Proving Temple's hypothesis for ¹Σg⁺, ³Σu⁺ and ¹Σu⁺ in Li₂He⁶⁺ (line, R = 0.6 bohr)

Two electrons move in the continuum around fixed nuclei: Li(1), He and Li(2) lie on a line in that order, with spacing R, where R = 0.6. In atomic units Ĥ = h₁ + h₂ + 1/r₁₂, with h = −∇²/2 − 3/r_Li(1) − 2/r_He − 3/r_Li(2). Energies omit the nuclear repulsion, 2·6/0.6 + 9/1.2 = 27.5. The point group is D∞h, of whose rotations about the z axis only multiples of 45° are used to sort the states. In each of the sectors ¹Σg⁺ (totally symmetric), ³Σu⁺ (transforming like z) and ¹Σu⁺, the levels are E₀ ≤ E₁ ≤ …, with each multiplet counted once. How much repulsion must a bound on E₁ keep for Temple's inequality to bound E₀?

Bounds are rounded outwards (lower ones and ρ down, upper ones up). Gaps and widths come from the printed numbers, and the gaps are rounded up.

For a normalized ψ of K symmetrized correlated Gaussians, λ = ⟨Ĥ⟩ is an upper bound and r = (Ĥ − λ)ψ is the residual. If λ < ρ ≤ E₁, then (Ĥ − E₀)(Ĥ − ρ) ≥ 0, which gives Temple's E₀ ≥ λ − ‖r‖²/(ρ − λ). Even with half its kinetic energy, h is certified to stay above −16.3. So with T the electrons' kinetic energy and any s > 0, Ĥ + c ≥ (T + s)/2 for c = 32.6 + s/2. Dividing the product by Ĥ + c discounts the residual's short wavelengths, and gives the weighted bound E₀ ≥ λ − μ(ρ + c)/(ρ − λ) for a certified μ ≥ 2⟨r|(T + s)⁻¹|r⟩. Both norms are rounded up far enough to cover the rounding of λ.

The states of h below −2.5 are counted by the eigenvalues above 1 of its Birman–Schwinger kernel. Expanding that in 1518 Sturmians, with a bound on the rest, shows that eigenvalue number 15 is at most 0.956, so there are only 14: 4×σg + 2×σu + 2×πu + πg + δg. Gaussian orbitals |i⟩ approximate those, and 3×σg + πg + 2×σu + 2×πu + δg more, marked °, allow for correlation. Bounds on their residuals prove h ≥ Σ eᵢ|i⟩⟨i| − 2.5(1 − P), where P projects on all 27. These are the main ones used below, with their radius about the centre of charge, their mean inverse distance from each kind of centre (which shows where they sit) and their e:

orbital | √⟨r²⟩ | ⟨1/r_Li(1)⟩ | ⟨1/r_He⟩ | e
1σg | 0.583 | 1.92 | 2.53 | −11.773
1σu | 0.759 | 2.21 | 1.58 | −9.313
2σg | 1.03 | 1.46 | 1.79 | −5.345
3σg | 1.4 | 0.98 | 0.93 | −4.300
2σu | 1.7 | 0.83 | 0.74 | −3.595
4σg | 2.3 | 0.63 | 0.75 | −2.618
5σg° | 1.5 | 1.61 | 1.17 | −2.031
3σu° | 1.3 | 1.46 | 1.48 | −1.282
4σu° | 0.98 | 2.18 | 1.36 | −1.080
6σg° | 1.7 | 1.16 | 2.13 | −0.649

Without repulsion a configuration has its bare energy, the sum of its e. A state with an electron outside P is only known to lie above −11.773 − 2.5 = −14.273, a ceiling on every bound from these orbitals. Bazley's projection restores part of the repulsion: by Cauchy–Schwarz, 1/r₁₂ is at least the operator that is (Q r₁₂ Q)⁻¹ on a set Q of configurations and 0 elsewhere, so that replacement lowers every level. A bound is set either by an eigenvalue of the matrix inside Q or by something left outside. Q starts from the lowest two configurations. Each later step adds the lowest one outside if that holds the bound down, and otherwise the one that gains most at that step. The first few give a certificate: with their bare energies D on a diagonal and a rounded matrix M ≥ Q r₁₂ Q, completing squares in D + M⁻¹ − x leaves as many negative ones as there are eigenvalues below x. That is done with the exact M⁻¹ and shown rounded, without terms under 0.0005, and rounding M and x can leave it a little below the table's row for the same configurations. The conclusions use each table's last row, and not these short certificates. Each table also shows how far below λ the two bounds on E₀ fall with that ρ, rounded up.

¹Σg⁺ has 7·8/2 (σg⊗σg) + 4·5/2 (σu⊗σu) + 4·5/2 (πu⊗πu) + 2·3/2 (πg⊗πg) + 2·3/2 (δg⊗δg) = 54 configurations. With K = 256 (60 s), λ = −21.88953520, ‖r‖² = 0.408, s = 5, c = 35.1 and μ = 2.10×10⁻⁶.

added to Q | its bare energy | ρ set by | ρ | ρ − λ | Temple gap | weighted gap
nothing |  | (1σu)² | −18.626 | 3.26353520 | 0.126 | 0.00001061
(1σg)² | −11.773 − 11.773 = −23.546 | (1σu)² | −18.626 | 3.26353520 | 0.126 | 0.00001061
(1σu)² | −9.313 − 9.313 = −18.626 | Q's matrix | −17.485 | 4.40453520 | 0.0927 | 0.00000840
(2σg)² | −5.345 − 5.345 = −10.690 | Q's matrix | −17.450 | 4.43953520 | 0.0920 | 0.00000835
1σu 2σu | −9.313 − 3.595 = −12.908 | Q's matrix | −17.430 | 4.45953520 | 0.0915 | 0.00000833
1σu 3σu° | −9.313 − 1.282 = −10.595 | Q's matrix | −17.404 | 4.48553520 | 0.0910 | 0.00000829
1σg 3σg | −11.773 − 4.300 = −16.073 | Q's matrix | −17.394 | 4.49553520 | 0.0908 | 0.00000828
all 54 |  | Q's matrix | −17.273 | 4.61653520 | 0.0884 | 0.00000811

Dropping the repulsion already gives ρ > λ. For the first three, with x = −17.452:

rows of M | rows of M⁻¹, to four decimals | diagonal of D + M⁻¹ − x
0.750  −0.214  −0.035 | 1.4337  0.3374  0.0866 | −4.6603
−0.214  0.956  −0.182 | 0.3374  1.1544  0.1723 | −0.0196
−0.035  −0.182  1.288 | 0.0866  0.1723  0.8031 | 7.5651

The quadratic form is about 7.565(v₃ + 0.011v₁ + 0.023v₂)² − 4.661(v₁ − 0.072v₂)² + 0.0006v₂². Outside Q nothing is below 1σg 2σg at −17.118, so E₁ ≥ −17.452, against the table's −17.450.

³Σu⁺ has 7·4 (σg⊗σu) + 4·2 (πu⊗πg) = 36 configurations. With K = 256 (62 s), λ = −20.05507890, ‖r‖² = 0.377, s = 10, c = 37.6 and μ = 1.43×10⁻⁶.

added to Q | its bare energy | ρ set by | ρ | ρ − λ | Temple gap | weighted gap
nothing |  | 1σg 2σu | −15.368 | 4.68707890 | 0.0805 | 0.00000679
1σg 1σu | −11.773 − 9.313 = −21.086 | 1σg 2σu | −15.368 | 4.68707890 | 0.0805 | 0.00000679
1σg 2σu | −11.773 − 3.595 = −15.368 | Q's matrix | −14.783 | 5.27207890 | 0.0716 | 0.00000619
1σg 3σu° | −11.773 − 1.282 = −13.055 | Q's matrix | −14.748 | 5.30707890 | 0.0711 | 0.00000616
1σu 4σg | −9.313 − 2.618 = −11.931 | Q's matrix | −14.741 | 5.31407890 | 0.0710 | 0.00000616
1σu 6σg° | −9.313 − 0.649 = −9.962 | Q's matrix | −14.737 | 5.31807890 | 0.0709 | 0.00000615
1σg 4σu° | −11.773 − 1.080 = −12.853 | Q's matrix | −14.733 | 5.32207890 | 0.0709 | 0.00000615
all 36 |  | Q's matrix | −14.719 | 5.33607890 | 0.0707 | 0.00000614

Dropping the repulsion already gives ρ > λ. For the first three, with x = −14.749:

rows of M | rows of M⁻¹, to four decimals | diagonal of D + M⁻¹ − x
1.085  −0.134  −0.113 | 0.9464  0.1009  0.1178 | −5.3906
−0.134  1.727  −0.402 | 0.1009  0.6366  0.2135 | 0.0176
−0.113  −0.402  1.252 | 0.1178  0.2135  0.8779 | 2.5719

The quadratic form is about −5.391(v₁ − 0.019v₂ − 0.022v₃)² + 2.574(v₃ + 0.084v₂)² + 0.0014v₂². Outside Q nothing is below 1σu 2σg at −14.658, so E₁ ≥ −14.749, against the table's −14.748.

¹Σu⁺ has 7·4 (σg⊗σu) + 4·2 (πu⊗πg) = 36 configurations. With K = 256 (59 s), λ = −19.1753914, ‖r‖² = 0.398, s = 10, c = 37.6 and μ = 2.88×10⁻⁶.

added to Q | its bare energy | ρ set by | ρ | ρ − λ | Temple gap | weighted gap
nothing |  | 1σg 2σu | −15.368 | 3.8073914 | 0.105 | 0.0000169
1σg 1σu | −11.773 − 9.313 = −21.086 | 1σg 2σu | −15.368 | 3.8073914 | 0.105 | 0.0000169
1σg 2σu | −11.773 − 3.595 = −15.368 | Q's matrix | −14.767 | 4.4083914 | 0.0903 | 0.0000150
1σg 3σu° | −11.773 − 1.282 = −13.055 | Q's matrix | −14.721 | 4.4543914 | 0.0894 | 0.0000148
1σu 4σg | −9.313 − 2.618 = −11.931 | Q's matrix | −14.715 | 4.4603914 | 0.0893 | 0.0000148
1σu 3σg | −9.313 − 4.300 = −13.613 | Q's matrix | −14.711 | 4.4643914 | 0.0892 | 0.0000148
1σu 5σg° | −9.313 − 2.031 = −11.344 | Q's matrix | −14.704 | 4.4713914 | 0.0891 | 0.0000148
all 36 |  | Q's matrix | −14.676 | 4.4993914 | 0.0885 | 0.0000147

Dropping the repulsion already gives ρ > λ. For the first three, with x = −14.722:

rows of M | rows of M⁻¹, to four decimals | diagonal of D + M⁻¹ − x
0.658  −0.166  −0.134 | 1.6256  0.2174  0.2503 | −4.7384
−0.166  1.718  −0.414 | 0.2174  0.6625  0.2467 | 0.0165
−0.134  −0.414  1.230 | 0.2503  0.2467  0.9233 | 2.5903

The quadratic form is about −4.738(v₁ − 0.046v₂ − 0.053v₃)² + 2.604(v₃ + 0.099v₂)² + 0.0009v₂². Outside Q nothing is below 1σu 2σg at −14.658, so E₁ ≥ −14.722, against the table's −14.721.

Below, E₀ is enclosed by λ and the smallest gap. Separate Ritz calculations bound E₁ from above. The width of E₀'s enclosure is given relative to the ionization energy (the ion's ground energy, from a separate trial function, less this level's upper bound: −11.772 + 21.889 = 10.117 for ¹Σg⁺, −11.772 + 20.055 = 8.283 for ³Σu⁺, −11.772 + 19.175 = 7.403 for ¹Σu⁺).

sector | leading configurations of E₀ → E₁ (uncertified) | E₀ | width | E₁ | E₁ − E₀
¹Σg⁺ | (1σg)² (98%) → (1σu)² (93%) | [−21.88954331, −21.88953520] | 0.000080% | [−17.273, −17.181] | [4.616, 4.709]
³Σu⁺ | 1σg 1σu (over 99%) → 1σg 2σu (99%) | [−20.05508504, −20.05507890] | 0.000074% | [−14.719, −14.695] | [5.336, 5.361]
¹Σu⁺ | 1σg 1σu (98%) → 1σg 2σu (97%) | [−19.1754061, −19.1753914] | 0.00020% | [−14.676, −14.627] | [4.499, 4.549]

The second Ritz value of ψ's Gaussians, −14.651 in ³Σu⁺ and −14.601 in ¹Σu⁺, is above E₁ and would be a false ρ. The lowest triplet is ³Σu⁺, as the same methods give ³Πu ≥ −16.356, ³Σg⁺ ≥ −16.096, ³Πg ≥ −14.632 and at least −14.273 in every other sector.